The order of the levels of a one-electron model of Tm¹⁴⁺

In the continuum in three dimensions, H = −½∇² + V(r) in atomic units, with V(r) = −(15 + 54/(1 + 4.7(e^(1.4r) − 1)))/r. The parameters are round model values. A level's label starts with its number of radial nodes plus ℓ + 1. In what order do the bound levels come, as 55 spin-½ particles fill them, and how short a proof does each step have?

Bounds are rounded outwards (lower ones down, upper ones up), and each staircase's heights away from the curve that it bounds, sometimes with an extra margin. Gaps between levels come from the printed numbers.

At a fixed energy ε, w = √r times the radial function obeys w″ = Qw in the variable ln r, with Q = (ℓ + ½)² + 2r²(V − ε). By Sturm's theorem its zeros count the sector's levels below ε, and raising Q can only remove zeros. So a staircase above Q can prove that one level is below ε, and a staircase below Q that the next is above. The table lists consecutive levels from a validated integration, leaving out the deepest, with the running number of states. It then gives the gap to the next level, between the middles of their intervals and relative to the lower one's binding energy, a separating ε, and the fewest steps found for the two staircases, with at most 60 each and round radii.

level | E between | states | gap | ε | steps
3s | −98.95 and −98.94 | 12 | 6.4% | – | none found
3p | −92.65 and −92.64 | 18 | 13% | −84 | 35 + 35
3d | −80.65 and −80.64 | 28 | 57% | −58 | 7 + 10
4s | −34.51 and −34.50 | 30 | 7.9% | – | none found
4p | −31.79 and −31.78 | 36 | 16% | −29 | 53 + 31
4d | −26.80 and −26.79 | 46 | 24% | −22 | 15 + 14
4f | −20.49 and −20.48 | 60 | 28% | −19 | 19 + 23
5s | −14.81 and −14.80 | 62 | 7.9% | – | none found
5p | −13.64 and −13.63 | 68 | 15% | −12.6 | 60 + 34
5d | −11.55 and −11.54 | 78 | – | – | –
In this model the 55 particles leave five places free in 4f.

Two of these pairs of staircases are written out below. On a step of height ±k², let a be k times its length in ln r. Then y = w′/w becomes k(y + k tanh a)/(k + y tanh a) for +k², and k(y − k tan a)/(k + y tan a) for −k². A finite first step starts w at y = k, and the last step adds a zero if it's entered with y < −k. A wall is an infinitely high step, which starts w at zero or ends the count. Each row gives the radius where a step ends, its height (proved in interval arithmetic), a, the new y and the zeros so far. The proof itself uses unrounded a and y.

For 3d < −58, Q = 6.25 − 30r + 116r² − 1080r/(47e^(1.4r) − 37), and a staircase above Q must give at least one zero:
r | height | a | y | zeros
0.057 | 6.26 | – | 2.502 | 0
0.093 | 0.49 | 0.3427 | 1.254 | 0
0.13 | −1.61 | 0.4250 | 0.4698 | 0
0.255 | −2.93 | 1.153 | −2.093 | 0
0.35 | 0.45 | 0.2124 | −5.631 | 0
0.59 | 19.88 | 2.328 | 5.253 | 1
∞ | wall | – | – | 1

For 4s > −58, Q = 0.25 − 30r + 116r² − 1080r/(47e^(1.4r) − 37), and a staircase below Q must give at most three zeros:
r | height | a | y | zeros
0.0013 | 0.07 | – | 0.2646 | 0
0.0037 | −0.25 | 0.5230 | −0.01815 | 0
0.0071 | −0.69 | 0.5414 | −0.5245 | 0
0.013 | −1.42 | 0.7208 | −2.562 | 0
0.04 | −4.17 | 2.295 | −0.1050 | 1
0.06 | −5.73 | 0.9706 | −3.849 | 1
0.32 | −9.7 | 5.214 | 0.5639 | 3
0.41 | −6.93 | 0.6524 | −1.244 | 3
0.52 | −2.09 | 0.3436 | −2.544 | 3
∞ | 6.7 | – | k ≈ 2.588 | 3

For 4d < −22, Q = 6.25 − 30r + 44r² − 1080r/(47e^(1.4r) − 37), and a staircase above Q must give at least two zeros:
r | height | a | y | zeros
0.038 | 6.26 | – | 2.502 | 0
0.058 | 1.91 | 0.5844 | 1.654 | 0
0.075 | 0.18 | 0.1091 | 1.194 | 0
0.093 | −1.08 | 0.2236 | 0.7596 | 0
0.11 | −2.23 | 0.2507 | 0.3337 | 0
0.13 | −3.18 | 0.2979 | −0.2022 | 0
0.16 | −4.15 | 0.4230 | −1.172 | 0
0.27 | −5.34 | 1.209 | 21.40 | 1
0.45 | −7.82 | 1.428 | 0.03455 | 1
0.53 | −6.56 | 0.4191 | −1.100 | 1
0.62 | −4.36 | 0.3275 | −2.204 | 1
0.73 | −0.62 | 0.1286 | −3.613 | 1
0.89 | 6.8 | 0.5168 | −6.948 | 1
1.35 | 40.63 | 2.656 | 8.024 | 2
∞ | wall | – | – | 2

For 4f > −22, Q = 12.25 − 30r + 44r² − 1080r/(47e^(1.4r) − 37), and a staircase below Q must give no zeros:
r | height | a | y | zeros
0.1 | 3.36 | – | 1.833 | 0
0.135 | 1.62 | 0.3820 | 1.506 | 0
0.165 | 0.47 | 0.1376 | 1.230 | 0
0.19 | −0.3 | 0.07727 | 1.012 | 0
0.215 | −0.93 | 0.1192 | 0.7964 | 0
0.245 | −1.52 | 0.1610 | 0.5395 | 0
0.28 | −1.99 | 0.1884 | 0.2522 | 0
0.45 | −2.38 | 0.7320 | −0.9886 | 0
0.51 | −1.83 | 0.1693 | −1.394 | 0
0.58 | −0.95 | 0.1254 | −1.850 | 0
0.66 | 0.55 | 0.09583 | −2.337 | 0
0.76 | 2.86 | 0.2386 | −2.869 | 0
0.93 | 6.59 | 0.5182 | −3.519 | 0
∞ | 15 | – | k ≈ 3.873 | 0